Lattice gas on the triangles-in-kagome lattice, with V₁, V₁′, ε_A and ε_B

The infinite triangles-in-kagome lattice has sites (2,0), (0,2), (2,2) of type A and (−1,−1), (2,−1), (1,1), (2,1), (−1,2), (1,2) of type B, repeated with periods (4,0) and (0,4), with metric R² = x² + xy + y². Each site has an occupation n = 0 or 1, and H = Σ V nᵢnⱼ, counting each pair once, with couplings labelled by symmetry class. A particle also costs ε_A on type A and ε_B on type B.

class | R² | example | pairs per site
1 | 1 | (2,0) to (1,1), A–B | 4/3
1′ | 1 | (1,1) to (2,1), B–B | 2/3

Bound the least energy per site E₀ at each density θ from 0 to 1, for (V₁, V₁′, ε_A, ε_B) = (12, 10, 0, 7), (2, 2, 1, 0) and (1, 1, 1, 0).

With spatial averages θ = ⟨n⟩ and P = ⟨nᵢnⱼ⟩, the energy per site is E = (4/3)V₁P₁ + (2/3)V₁′P₁′ + (1/3)ε_A θ_A + (2/3)ε_B θ_B. An inequality that holds in every state of a small cluster can be averaged over all the cluster's symmetry images. That makes it a linear constraint on these moments in any configuration, periodic or not. Below, a, b, c, … are the values on a cluster's sites, in order, and brackets give the classes of their pairs. Coexisting domains of two structures attain the chord between their points (θ, E). Kanamori's method proves a chord to be E₀ by writing E minus the chord as a sum of nonnegative terms. Overall θ = (θ_A + 2θ_B)/3.

For (12, 10, 0, 7), E = (14/3)θ_B + 16P₁ + (20/3)P₁′. A search of periodic cells suggests these structures, with moments (θ_A, θ_B, P₁, P₁′):
I: the empty lattice; (0, 0, 0, 0); θ = 0, E = 0
II: particles on type A and vacancies on type B; (1, 0, 0, 0); θ = 1/3, E = 0
III: vacancies only where x ≡ 1 mod 2 (9-site cell); (1, 1/3, 1/3, 0); θ = 5/9, E = 62/9
IV: vacancies only where x + 2y ≡ 0 mod 4 (9-site cell); (2/3, 2/3, 1/3, 1/3); θ = 2/3, E = 32/3
V: vacancies only at (2,1), (2,3), with periods (4,0), (0,4) (9-site cell); (1, 2/3, 2/3, 1/3); θ = 7/9, E = 16
VI: the full lattice; (1, 1, 1, 1); θ = 1, E = 82/3

Chord I–II is exact, as E = (14/3)θ_B + 16P₁ + (20/3)P₁′ ≥ 0.
On the pair a (2,0), b (1,1) [types AB; in class 1], L₁ = ⟨(1−a)(1−b)⟩ = 1 − θ_A − θ_B + P₁ ≥ 0.
On the equilateral triangle a (2,0), b (1,1), c (2,1) [types ABB; ab, ac in class 1; bc in 1′], the integer N = a+b+c has ⟨N⟩ = θ_A + 2θ_B and ⟨N²⟩ = θ_A + 2θ_B + 4P₁ + 2P₁′, so (N−1)(N−2) ≥ 0 gives L₂ = 1 − θ_A − 2θ_B + 2P₁ + P₁′ ≥ 0.
Chord II–III is exact, as E − (31θ − 31/3) = (14/3)L₁ + (17/3)L₂ + P₁′ ≥ 0.
On (1,1), (2,1), (1,2) [types BBB; all pairs in class 1′], (a+b+c−1)(a+b+c−2) ≥ 0 gives L₃ = 1 − 3θ_B + 3P₁′ ≥ 0.
Chord III–IV is exact, as E − (34θ − 12) = (20/3)L₁ + (14/3)L₂ + (2/3)L₃ ≥ 0.
On (1,1), (2,1) [types BB; in class 1′], L₄ = ⟨(1−a)(1−b)⟩ = 1 − 2θ_B + P₁′ ≥ 0.
Chord IV–V is exact, as E − (48θ − 64/3) = 16L₁ + (2/3)L₃ + (14/3)L₄ ≥ 0.
Chord V–VI is exact, as E − (51θ − 71/3) = 16L₁ + (20/3)L₄ + (1 − θ_A) ≥ 0.

So at chemical potential μ the ground state has θ = 1/3 for 0 < μ < 31, θ = 5/9 for 31 < μ < 34, θ = 2/3 for 34 < μ < 48 and θ = 7/9 for 48 < μ < 51. A linear program at fixed θ also bounds E₀, starting from the range that the one-site moments leave each term alone (Fréchet's inequalities). The table gives its bound at the θ of II, III, IV and V as larger clusters are admitted, and the worst gap there, relative to the 110/27 by which II beats a random arrangement with the same θ, which has E = 110/27.

θ | 1/3 | 5/9 | 2/3 | 7/9 | gap
each term alone (Fréchet) | 0 | 5 | 31/3 | 16 | 46%
plus L on ≤ 3 sites | 0 | 62/9 | 32/3 | 16 | 0

For (2, 2, 1, 0), E = (1/3)θ_A + (8/3)P₁ + (4/3)P₁′. The candidates are:
I: θ = 0, E = 0
VII: particles only where x + 2y ≡ 3 mod 4 (9-site cell); (0, 1/3, 0, 0); θ = 2/9, E = 0
VIII: particles only where x − y ≡ 0 mod 4 (9-site cell); (1/3, 1/3, 0, 0); θ = 1/3, E = 1/9
IX: particles only at (1,1), (1,2), (3,2), (2,3), with periods (4,0), (0,4) (9-site cell); (0, 2/3, 0, 1/3); θ = 4/9, E = 4/9
X: vacancies on type A and particles on type B; (0, 1, 0, 1); θ = 2/3, E = 4/3
VI: θ = 1, E = 13/3

Chord I–VII is exact, as E = (1/3)θ_A + (8/3)P₁ + (4/3)P₁′ ≥ 0.
Chord VII–VIII is exact, as E − (θ − 2/9) = (2/9)L₃ + (8/3)P₁ + (2/3)P₁′ ≥ 0.
Chord VIII–IX is exact, as E − (3θ − 8/9) = (2/3)L₂ + (2/9)L₃ + (4/3)P₁ ≥ 0.
Chord IX–X is exact, as E − (4θ − 4/3) = L₂ + (1/3)L₄ + (2/3)P₁ ≥ 0.
Chord X–VI is exact, as E − (9θ − 14/3) = (8/3)L₁ + (4/3)L₄ + (2/3)(1 − θ_B) ≥ 0.
So θ = 2/9 for 0 < μ < 1, θ = 1/3 for 1 < μ < 3, θ = 4/9 for 3 < μ < 4 and θ = 2/3 for 4 < μ < 9.

For (1, 1, 1, 0), E = (1/3)θ_A + (4/3)P₁ + (2/3)P₁′. The candidates are:
I: θ = 0, E = 0
VII: θ = 2/9, E = 0
IX: θ = 4/9, E = 2/9
X: θ = 2/3, E = 2/3
VI: θ = 1, E = 7/3

Chord I–VII is exact, as E = (1/3)θ_A + (4/3)P₁ + (2/3)P₁′ ≥ 0.
Chord VII–IX is exact, as E − (θ − 2/9) = (2/9)L₃ + (4/3)P₁ ≥ 0.
Chord IX–X is exact, as E − (2θ − 2/3) = (1/3)L₂ + (1/3)L₄ + (2/3)P₁ ≥ 0.
Chord X–VI is exact, as E − (5θ − 8/3) = (4/3)L₁ + (2/3)L₄ + (2/3)(1 − θ_B) ≥ 0.
So θ = 2/9 for 0 < μ < 1, θ = 4/9 for 1 < μ < 2 and θ = 2/3 for 2 < μ < 5.

The searches whose results were kept took 0.3 s.